Choosing N-representability conditions beyond P, Q and G: 6 electrons in 5 orbitals of carbonyl fluoride with its C–F4 bond stretched to 2.50 Å

Carbonyl fluoride (CF₂O, SMILES O=C(F)F, with its heavy atoms numbered from the left), with its C–F4 bond stretched from 1.32 to 2.50 Å. Bond lengths in Å: O–C 1.16. We keep 6 electrons in 5 localized RHF/6-31G orbitals, and freeze the other 26. Filled in the mean field: 1 = σ(C–F4), 2 = sp(O), 3 = π(O–C). Empty: 4 = π*(O–C), 5 = σ*(O–C–F4).

H = Σ h_pq E_pq + ½ Σ (pq|rs)(E_pq E_rs − δ_qr E_ps), where E_pq = a_p†a_q + b_p†b_q, and a and b annihilate up and down electrons. Our bounds are for this finite model, defined by these rounded integrals, with h_pq = h_qp, (pq|rs) = (qp|rs) = (rs|pq) and all others zero. All energies are in millihartree.
h11 = −1946, h22 = −3432, h33 = −2979, h44 = −2293, h55 = −2143, h12 = 18, h15 = 201, h25 = 18, h34 = −376
(11|11) = 584, (11|22) = 199, (11|33) = 241, (11|44) = 285, (11|55) = 447, (22|22) = 897, (22|33) = 620, (22|44) = 476, (22|55) = 327, (33|33) = 619, (33|44) = 531, (33|55) = 370, (44|44) = 559, (44|55) = 425, (55|55) = 485
(12|12) = 2, (13|13) = 5, (14|14) = 13, (15|15) = 189, (23|23) = 74, (24|24) = 47, (25|25) = 21, (34|34) = 158, (35|35) = 12, (45|45) = 29
(11|15) = 136, (11|25) = 12, (11|34) = −45, (22|12) = 3, (22|15) = −76, (22|25) = −20, (22|34) = 205, (33|12) = −3, (33|15) = −99, (33|25) = −8, (33|34) = 106, (44|12) = −5, (44|15) = −127, (44|25) = −1, (44|34) = −17, (55|12) = −4, (55|15) = −31, (55|25) = 8, (55|34) = −47
(12|15) = 6, (12|25) = −6, (12|34) = 3, (13|14) = −7, (13|23) = −2, (13|24) = 1, (13|35) = −7, (13|45) = 10, (14|23) = −2, (14|24) = −7, (14|35) = 9, (14|45) = −19, (15|25) = −1, (15|34) = 26, (23|24) = 56, (24|35) = −4, (24|45) = 6, (25|34) = −10, (35|45) = −12

How cheaply can we bound the energy E of the lowest singlet to within 0.7? The variational 2-RDM (two-electron reduced density matrix) lower bound, or bootstrap, is a semidefinite program. Its unknowns are the one- and two-body moments (expectation values), and it minimizes ⟨H⟩ under conditions that the true state meets. The moments that it finds, the minimizer, need not be those of any state. They can be taken real, and averaged over spin rotations and the changes of orbitals' signs that leave H unchanged. We start with the sum rules ⟨N⟩ = 6, ⟨E_pq N⟩ = 6⟨E_pq⟩ and ⟨S²⟩ = 0, and with ⟨O†O⟩ ≥ 0 for every O that removes two electrons (the P condition), adds two (Q) or moves one (G). At each step we try further conditions, going on to larger ones, up to a limit, if none gains much. We shortlist them by their results, and from that list keep the cheapest that meets the target, or else the cheapest that gains at least half as much as the best.

For orbital 1, say, α1 = a1†a1, β1 = b1†b1, α1′ = 1 − α1, n1 = E11, m1 = 2 − n1, S1 is its spin, and z1, s1 and d1 project on zero, single and double occupation. A configuration lists the number of electrons in each orbital. The upper bound comes from a truncated configuration-interaction (CI) trial state, here CI in the configurations 22200, 02202, 12201, 22020, 12111, 02022, 22110, 12021, 02112, 20220, 11202 and 11220, at −10647.01. Its main configurations, with their weights rounded down, are 22200 77.6%, 02202 14.6%, 12201 4.3%, 22020 2.1%, 12111 0.43%, 02022 0.42%. We build several such states with the help of full CI, which is affordable here, and pick one with a small error. Full CI also guides the search, by showing how much is left to gain. Numbers are computed in floating point unless they are called proved. Proved bounds are rounded outwards. Unproved energies and gains can be off by 1 in their last digit, as we round them so that they add up. Working uses the printed numbers, an expectation value given without working uses the unrounded moments, and a 0 may be a small number rounded.

Step 1. P, Q and G give −10649.96, which leaves a gap of 2.95. We show a few of the moments, rounded, in units of 10⁻⁴. We mostly pick ones that differ a lot from the trial state's, or that a test below depends on.
moment | meaning | trial state | minimizer
d4 | π*(O–C) doubly occupied | 271 | 320
m1m3 | holes in σ(C–F4) times holes in π(O–C) | 242 | 495
m1n4 | holes in σ(C–F4) times electrons in π*(O–C) | 243 | 490
m1n5 | holes in σ(C–F4) times electrons in σ*(O–C–F4) | 6538 | 6653
S4·S5 | spin correlation of π*(O–C) and σ*(O–C–F4) | −26 | 10
E31E54 | electrons from σ(C–F4) to π(O–C) and from π*(O–C) to σ*(O–C–F4) | −724 | −1064
E51E43 | electrons from σ(C–F4) to σ*(O–C–F4) and from π(O–C) to π*(O–C) | −256 | −635
Against the trial state, the minimizer changes the terms of H that move no electrons by +5.12. Among the others, it saves most on moving two electrons from σ(C–F4) and π(O–C) to π*(O–C) and σ*(O–C–F4) (−2.42), then an electron from σ(C–F4) to σ*(O–C–F4) (−1.84), then a pair from π(O–C) to π*(O–C) (−1.58).

Erdahl's T1 condition is ⟨O†O + OO†⟩ ≥ 0 for any sum O of products of three annihilators. The three-body terms cancel. T2 is like T1, but for products of a creator followed by two annihilators. The negative eigenvalues of the whole T1 matrix, over spin orbitals, add up to −733 in those units, with most weight on products of the orbitals 345 (26%), 145 (23%), 135 (15%) and 134 (14%). Those of T2 add up to −4383, led by 5†15 (7%), 4†14 (7%), 4†45 (7%) and 5†35 (6%).

To find the numbered tests, we scan thousands of simple inequalities at the minimizer, and pick a few that it breaks, favouring short ones with a large estimated gain.

(1) W = S1·S4 − 3 S4·S5 vanishes unless π*(O–C) has an unpaired electron. If only orbital 1 has one too, W ≥ −¾, and if only 5 has, W ≥ −¾. If both have, W is −½ in the quartet and ½ ± ½√13 in the doublets. So, rounding down, W ≥ −(11/8) s4.
⟨(11/8) s4 + S1·S4 − 3 S4·S5⟩ = (11/8)(24) + (−17) − 3(10) = −14, which is impossible. The trial state gives 145. Mixing in 14/159 ≈ 9% of the trial state would repair it, so alone it can close at most that much of the gap.

(2) This tests the amplitude for moving two electrons from σ(C–F4) and π*(O–C) to π(O–C) and σ*(O–C–F4) with the T2 operators u = b5†a1a5, v = b4†a1a4 and w = b4†a3a5, writing (u,v) for ⟨u†v + vu†⟩.
(u,u) = ⟨α1α5β5′ + α1′α5′β5⟩ = ⟨α5 − α1′α5 + α1′β5 − α5β5⟩ = 1786 − 1778 + 1549 − 1554 = 3
(v,v) = ⟨α1α4β4′ + α1′α4′β4⟩ = ⟨α4 − α1′α4 + α1′β4 − α4β4⟩ = 332 − 128 + 117 − 320 = 1
(w,w) = ⟨α3β4′α5 + α3′β4α5′⟩ = ⟨α5 + α3′β4 − α3′α5 − β4α5⟩ = 1786 + 310 − 122 − 113 = 1861
(u,v) = ⟨−a4†b5†b4a5⟩ = 6
(u,w) = ⟨−a3†b5†b4a1⟩ = 285
(v,w) = ⟨a3†a5†a4a1⟩ = −247
For O = 5u − 4v − w, (O,O) = 25(3) + 16(1) + 1861 − 40(6) − 10(285) + 8(−247) = −3114, which is impossible. The trial state gives 317.

(3) X = α1′ + β1′ − α5 takes integer values, so X(X − 1) ≥ 0.
⟨½X(X − 1)⟩ = ⟨α5 + α1′β1′ − α1′α5 − β1′α5⟩ = 1786 + 1529 − 1778 − 1549 = −12, which is impossible. The trial state gives 0.

T2′ extends T2 by letting each of its two squares add its own single annihilators, on any of the same orbitals, to O. Braces limit O to some orbitals. Three sets in braces give the orbitals for each of O's three factors. We can ask that a few orbitals have a positive reduced density matrix, with only the electron numbers and spins that the other orbitals can complete. Its higher moments are new unknowns, shared with any other condition on those orbitals.
A condition's cost is its number of Lagrange multipliers: one for an equation or inequality, and r(r + 1)/2 for each spin block with r rows, which makes 1000 for P, Q and G. Its least eigenvalue is that of its matrix at the current minimizer, in the moments' units, with a row for each distinct product of operators. Its gain is the rise in the bound when we add it and solve again. A density matrix has a row for each allowed state. Higher moments are chosen to make the least eigenvalue as large as possible, even where kept conditions share them.
To search for good orbitals for a type of condition, we estimate the gains of many choices, solve with up to three of the most promising, and list the best. Other candidates may just take the orbitals of a numbered test. In all we solve with 15 conditions, and list 10.
condition | cost | least eigenvalue | gain
(1) alone | 1 | – | 0.03
(2) with any coefficients | 6 | −78 | 0.86
density matrix of {1,5} | 15 | −2.8 | 0.11
(3) for every choice of orbitals | 20 | – | 0.10
T2′ on {4}†{4}{1,5} | 58 | −40 | 0.24
T1 on {5}{1,3,5}{1,4,5} | 61 | −83 | 1.15
density matrix of {1,3,4} | 91 | −3.8 | 0.91
density matrix of {1,4,5} | 91 | −4.8 | 0.78
T2 on {4,5}†{1,3}{4,5} | 172 | −78 | 1.15
T1 on {1,3,4,5} | 220 | −98 | 1.65
We keep (2) with any coefficients, and the gap falls to 2.09.

Step 2.
moment | meaning | trial state | minimizer
m1 | holes in σ(C–F4) | 3516 | 3582
n5 | electrons in σ*(O–C–F4) | 3515 | 3596
m1n5 | holes in σ(C–F4) times electrons in σ*(O–C–F4) | 6538 | 6648
E51 | an electron from σ(C–F4) to σ*(O–C–F4) | −1510 | −1529
E31E54 | electrons from σ(C–F4) to π(O–C) and from π*(O–C) to σ*(O–C–F4) | −724 | −938

The negative eigenvalues of T1 add up to −346, led by 134 (22%), 145 (22%), 135 (12%) and 345 (12%). Those of T2 add up to −2150, led by 1†15 (6%), 5†34 (6%), 4†34 (6%) and 4†45 (6%).

(4) This tests the amplitude for moving a pair from π*(O–C) to σ*(O–C–F4) with the T1 operators u = a1a5b5 and v = a1a4b4.
(u,u) = ⟨α1α5β5 + α1′α5′β5′⟩ = ⟨α1′ − α1′α5 − α1′β5 + α5β5⟩ = 1791 − 1777 − 1547 + 1527 = −6, which is already impossible
(v,v) = ⟨α1α4β4 + α1′α4′β4′⟩ = ⟨α1′ − α1′α4 − α1′β4 + α4β4⟩ = 1791 − 71 − 65 + 282 = 1937
(u,v) = ⟨a5†b5†b4a4⟩ = 114
For O = 20u − v, (O,O) = 400(−6) + 1937 − 40(114) = −5023, which is impossible. The trial state gives 2245.

(5) This tests the amplitude for moving two electrons from σ(C–F4) and π*(O–C) to π(O–C) and σ*(O–C–F4) with the T2 operators u = b4†a3a4 and v = b5†a1a4.
(u,u) = ⟨α3α4β4′ + α3′α4′β4⟩ = ⟨α4 − α3′α4 + α3′β4 − α4β4⟩ = 314 − 294 + 291 − 282 = 29
(v,v) = ⟨α1α4β5′ + α1′α4′β5⟩ = ⟨α4 − α1′α4 + α1′β5 − α4β5⟩ = 314 − 71 + 1547 − 81 = 1709
(u,v) = ⟨−a3†b5†b4a1⟩ = 265
For O = 7u − v, (O,O) = 49(29) + 1709 − 14(265) = −580, which is impossible. The trial state gives 292. So alone it can close at most 580/872 ≈ 67% of the gap.

We solve with 14 conditions, and list 8.
condition | cost | least eigenvalue | gain
(5) alone | 1 | – | 0.18
T1 on {1}{4,5}{4,5} | 11 | −12 | 0.17
T1 on {1,4,5} | 37 | −17 | 0.30
density matrix of {1,4,5} | 91 | −2.2 | 0.45
(5) for every choice of orbitals | 120 | – | 0.22
T1 on {1,5}{1,3,4}{3,4,5} | 181 | −34 | 0.79
T1 on {1,3,4,5} | 220 | −34 | 0.79
T2′ on {3,4}†{5}{1,2,5} | 220 | −21 | 0.35
We keep the density matrix of {1,4,5}, and the gap falls to 1.64.

Step 3.
moment | meaning | trial state | minimizer
n5 | electrons in σ*(O–C–F4) | 3515 | 3568
m3n5 | holes in π(O–C) times electrons in σ*(O–C–F4) | 242 | 196
n4n5 | electrons in π*(O–C) times electrons in σ*(O–C–F4) | 242 | 208
E31E54 | electrons from σ(C–F4) to π(O–C) and from π*(O–C) to σ*(O–C–F4) | −724 | −882
E51E43 | electrons from σ(C–F4) to σ*(O–C–F4) and from π(O–C) to π*(O–C) | −256 | −479

The negative eigenvalues of T1 add up to −200, led by 345 (25%), 134 (22%), 135 (12%) and 145 (11%). Those of T2 add up to −1221, led by 1†34 (7%), 5†15 (7%), 3†13 (6%) and 3†35 (6%).

(6) This tests the amplitude for moving two electrons from σ(C–F4) and π*(O–C) to π(O–C) and σ*(O–C–F4) with the T1 operators u = a3a4b5, v = a3b4a5, w = a1a4b4 and x = a1a3b3.
(u,u) = ⟨α3α4β5 + α3′α4′β5′⟩ = ⟨α3′ − α3′α4 − α3′β5 + α4β5⟩ = 33
(v,v) = ⟨α3β4α5 + α3′β4′α5′⟩ = ⟨α3′ − α3′β4 − α3′α5 + β4α5⟩ = 27
(w,w) = ⟨α1α4β4 + α1′α4′β4′⟩ = ⟨α1′ − α1′α4 − α1′β4 + α4β4⟩ = 1954
(x,x) = ⟨α1α3β3 + α1′α3′β3′⟩ = ⟨1 − α1′ − α3′ − β3′ + α1′α3′ + α1′β3′ + α3′β3′⟩ = 7978
(u,v) = ⟨−a4†b5†b4a5⟩ = −21
(u,w) = ⟨a3†b5†b4a1⟩ = −242
(u,x) = ⟨−a4†b5†b3a1⟩ = 433
(v,w) = ⟨−a3†a5†a4a1⟩ = 200
(v,x) = ⟨a5†b4†b3a1⟩ = −336
(w,x) = ⟨a4†b4†b3a3⟩ = −1597
For O = 17u − 10v + 2w − x, (O,O) = 289(33) + 100(27) + 4(1954) + 7978 − 340(−21) + 68(−242) − 34(433) − 40(200) + 20(−336) − 4(−1597) = −4339, which is impossible. The trial state gives 1018. So alone it can close at most 4339/5357 ≈ 81% of the gap.

(7) This tests the amplitude for moving two electrons from σ(C–F4) and π*(O–C) to π(O–C) and σ*(O–C–F4) with the T2 operators u = a1†a3a4, v = b1†b3a4, w = b5†a4b4 and x = b5†a3b3.
(u,u) = ⟨α1′α3α4 + α1α3′α4′⟩ = ⟨α3′ − α1′α3′ + α1′α4 − α3′α4⟩ = 31
(v,v) = ⟨β1′β3α4 + β1β3′α4′⟩ = ⟨β3′ − β1′β3′ + β1′α4 − β3′α4⟩ = 25
(w,w) = ⟨α4β4β5′ + α4′β4′β5⟩ = ⟨β5 + α4β4 − α4β5 − β4β5⟩ = 1954
(x,x) = ⟨α3β3β5′ + α3′β3′β5⟩ = ⟨1 − α3′ − β3′ − β5 + α3′β3′ + α3′β5 + β3′β5⟩ = 7976
(u,v) = ⟨a1†b3†b1a3⟩ = 20
(u,w) = ⟨−a3†b5†b4a1⟩ = 242
(u,x) = ⟨a4†b5†b3a1⟩ = −433
(v,w) = ⟨−b3†b5†b4b1⟩ = 200
(v,x) = ⟨a4†b5†b1a3⟩ = −336
(w,x) = ⟨a4†b4†b3a3⟩ = −1597
For O = 20u + 14v − 3w + x, (O,O) = 400(31) + 196(25) + 9(1954) + 7976 + 560(20) − 120(242) + 40(−433) − 84(200) + 28(−336) − 6(−1597) = −8924, which is impossible. The trial state gives 1213.

We solve with 15 conditions, and list 10.
condition | cost | least eigenvalue | gain
(7) alone | 1 | – | 0.21
(6) alone | 1 | – | 0.18
(6) with any coefficients | 10 | −12 | 0.22
T1 on {1,2,5} | 37 | −4.1 | 0.09
T2 on {1,5}†{3,4}{3,4} | 39 | −24 | 0.42
density matrix of {1,3,4} | 91 | −1.3 | 0.38
T1 on {1,5}{1,3,4}{3,4,5} | 181 | −24 | 0.46
density matrices of {1,2,5} and {1,3,4} | 182 | −1.3 | 0.50
T2′ on {1,3,5}†{4,5}{4,5} | 216 | −6.8 | 0.17
T1 on {1,3,4,5} | 220 | −24 | 0.46
We keep T2 on {1,5}†{3,4}{3,4}, and the gap falls to 1.22.

Step 4. The unit is now 10⁻⁵.
moment | meaning | trial state | minimizer
m2 | holes in sp(O) | 81 | 214
z2 | sp(O) empty | 33 | 76
m1m3 | holes in σ(C–F4) times holes in π(O–C) | 2416 | 1780
S2·S5 | spin correlation of sp(O) and σ*(O–C–F4) | 0 | −39
E51E43 | electrons from σ(C–F4) to σ*(O–C–F4) and from π(O–C) to π*(O–C) | −2559 | −4325
Against the trial state, the minimizer changes the terms of H that move no electrons by +1.72. Among the others, it saves most on moving two electrons from σ(C–F4) and π(O–C) to π*(O–C) and σ*(O–C–F4) (−0.78), then a pair from sp(O) to π*(O–C) (−0.77), then an electron from σ(C–F4) to σ*(O–C–F4) (−0.60).

The negative eigenvalues of T1 add up to −759, led by 135 (15%), 345 (14%), 145 (13%) and 134 (11%). Those of T2 add up to −5677, led by 1†15 (6%), 5†15 (6%), 4†15 (5%) and 3†13 (5%).

(8) This tests the amplitude for moving an electron from sp(O) to σ*(O–C–F4) with the T2 operators u = b2†a2a5, v = b2†a1a2 and w = b5†a2a5.
(u,u) = ⟨α2β2′α5 + α2′β2α5′⟩ = ⟨α2′ − α2′β2′ − α2′α5 + β2′α5⟩ = 107 − 76 − 70 + 44 = 5
(v,v) = ⟨α1α2β2′ + α1′α2′β2⟩ = ⟨β2′ + α1′α2′ − α1′β2′ − α2′β2′⟩ = 107 + 40 − 43 − 76 = 28
(w,w) = ⟨α2α5β5′ + α2′α5′β5⟩ = ⟨α5 − α2′α5 + α2′β5 − α5β5⟩ = 17646 − 70 + 44 − 15145 = 2475
(u,v) = ⟨a5†a1α2′ − a5†a1β2′⟩ = 16 − 6 = 10
(u,w) = ⟨b5†b2α2′ − b5†b2α5⟩ = 1 − 170 = −169
(v,w) = ⟨a5†b2†b5a1⟩ = 70
For O = 14u − 6v + w, (O,O) = 196(5) + 36(28) + 2475 − 168(10) + 28(−169) − 12(70) = −2789, which is impossible. The trial state gives 1496.

We solve with 13 conditions, and list 6.
condition | cost | least eigenvalue | gain
density matrix of {1,2} | 15 | −5.1 | 0.01
T1 on {1,2,5} | 37 | −25 | 0.02
T2 on {2,5}†{2}{1,5} | 46 | −13 | 0.02
T1 on {1}{3,4}{1,2,5} | 65 | −26 | 0.02
density matrices of {1,2,5} and {1,3,4} | 182 | −4.7 | 0.28
T2′ on {1,2}†{1,2}{1,5} | 231 | −29 | 0.03
We keep the density matrices of {1,2,5} and {1,3,4}, and the gap falls to 0.94.

Step 5. The unit is now 10⁻⁴.
moment | meaning | trial state | minimizer
m2 | holes in sp(O) | 8 | 19
m2n5 | holes in sp(O) times electrons in σ*(O–C–F4) | 1 | 21
E42² | a pair from sp(O) to π*(O–C) | −318 | −454
E13E54 | electrons from π(O–C) to σ(C–F4) and from π*(O–C) to σ*(O–C–F4) | 0 | −43
E53E14 | electrons from π(O–C) to σ*(O–C–F4) and from π*(O–C) to σ(C–F4) | 0 | 39

The negative eigenvalues of T1 add up to −116, led by 145 (15%), 135 (13%), 134 (12%) and 345 (12%). Those of T2 add up to −628, led by 3†15 (8%), 4†15 (8%), 5†34 (7%) and 1†34 (6%).

(9) This tests the amplitude for moving two electrons from σ(C–F4) and π*(O–C) to π(O–C) and σ*(O–C–F4) with the T1 operators u = a1b1a5, v = b1a3a4, w = a1b3a4 and x = a3b3a5.
(u,u) = ⟨α1β1α5 + α1′β1′α5′⟩ = ⟨α5 + α1′β1′ − α1′α5 − β1′α5⟩ = 1761 + 1512 − 1744 − 1526 = 3
(v,v) = ⟨β1α3α4 + β1′α3′α4′⟩ = ⟨α4 + β1′α3′ − β1′α4 − α3′α4⟩ = 304 + 64 − 54 − 283 = 31
(w,w) = ⟨α1β3α4 + α1′β3′α4′⟩ = ⟨α4 + α1′β3′ − α1′α4 − β3′α4⟩ = 304 + 64 − 65 − 278 = 25
(x,x) = ⟨α3β3α5 + α3′β3′α5′⟩ = ⟨α5 + α3′β3′ − α3′α5 − β3′α5⟩ = 1761 + 265 − 62 − 52 = 1912
(u,v) = ⟨−a1†a5†a4a3⟩ = 14
(u,w) = ⟨a5†b1†b3a4⟩ = −8
(u,x) = ⟨a3†b3†b1a1⟩ = 33
(v,w) = ⟨−a1†b3†b1a3⟩ = −16
(v,x) = ⟨−a5†b3†b1a4⟩ = 200
(w,x) = ⟨a3†a5†a4a1⟩ = −174
For O = 10u − 7v + 4w + x, (O,O) = 100(3) + 49(31) + 16(25) + 1912 − 140(14) + 80(−8) + 20(33) − 56(−16) − 14(200) + 8(−174) = −1105, which is impossible. The trial state gives 713.

We solve with 18 conditions, and list 11.
condition | cost | least eigenvalue | gain
(9) with any coefficients | 10 | −6.7 | 0.00
T1 on {5}{1,3,5}{3,4,5} | 61 | −4.1 | 0.04
density matrix of {1,2,4} | 91 | −0.14 | 0.06
(9) for every choice of orbitals | 120 | – | 0.00
density matrices of {1,2,4} and {3,4,5} | 182 | −0.15 | 0.07
T1 on {1,3,4,5} | 220 | −12 | 0.07
T2′ on {1,2}†{1,2}{1,5} | 231 | 0.28 | 0.00
T2′ on {1,3,5}†{5}{1,4} | 231 | −1.9 | 0.00
density matrices of {1,2,3}, {1,2,4} and {3,4,5} | 273 | −0.15 | 0.08
T2 on {3,4}†{3,4}{1,2,5} | 378 | −7.5 | 0.14
density matrix of {1,3,4,5} | 475 | −1.4 | 0.25
The last addition has cut the gain of T2′ on {1,2}†{1,2}{1,5} from 0.03 to 0.00. We keep the density matrix of {1,3,4,5}, and the gap falls to 0.69.

These five additions cost 793, and meet the target. Leaving out each addition in turn would lose 0.00, 0.00, 0.00, 0.06 and 0.25. So the density matrix of {1,4,5}, the costliest that the target can spare, could now be dropped, which would save 91 and leave a gap of 0.69. For comparison, P, Q and G would leave 1.02 with all of T1 at a cost of 875, or 0.57 with all of T2′ at a cost of 10455.

For the conditions that we kept, the Lagrange multipliers write H as a constant plus terms with nonnegative expectation values (a sum-of-squares certificate, too long to print). Rounding them and the trial state, checking in exact arithmetic and rounding the result outwards proves −10647.70 ≤ E ≤ −10647.00.
Evaluating the certificate in the trial state shows where the remaining gap is, rounded so as to add up: 0.01 in P, 0.20 in Q, 0.30 in G, 0.02 in the density matrix of {1,4,5}, 0.11 in the density matrices of {1,2,5} and {1,3,4} and 0.05 in the density matrix of {1,3,4,5}. The other conditions have under 0.01 each. Full CI gives −10647.54, so 0.53 of the gap is the trial state's own error.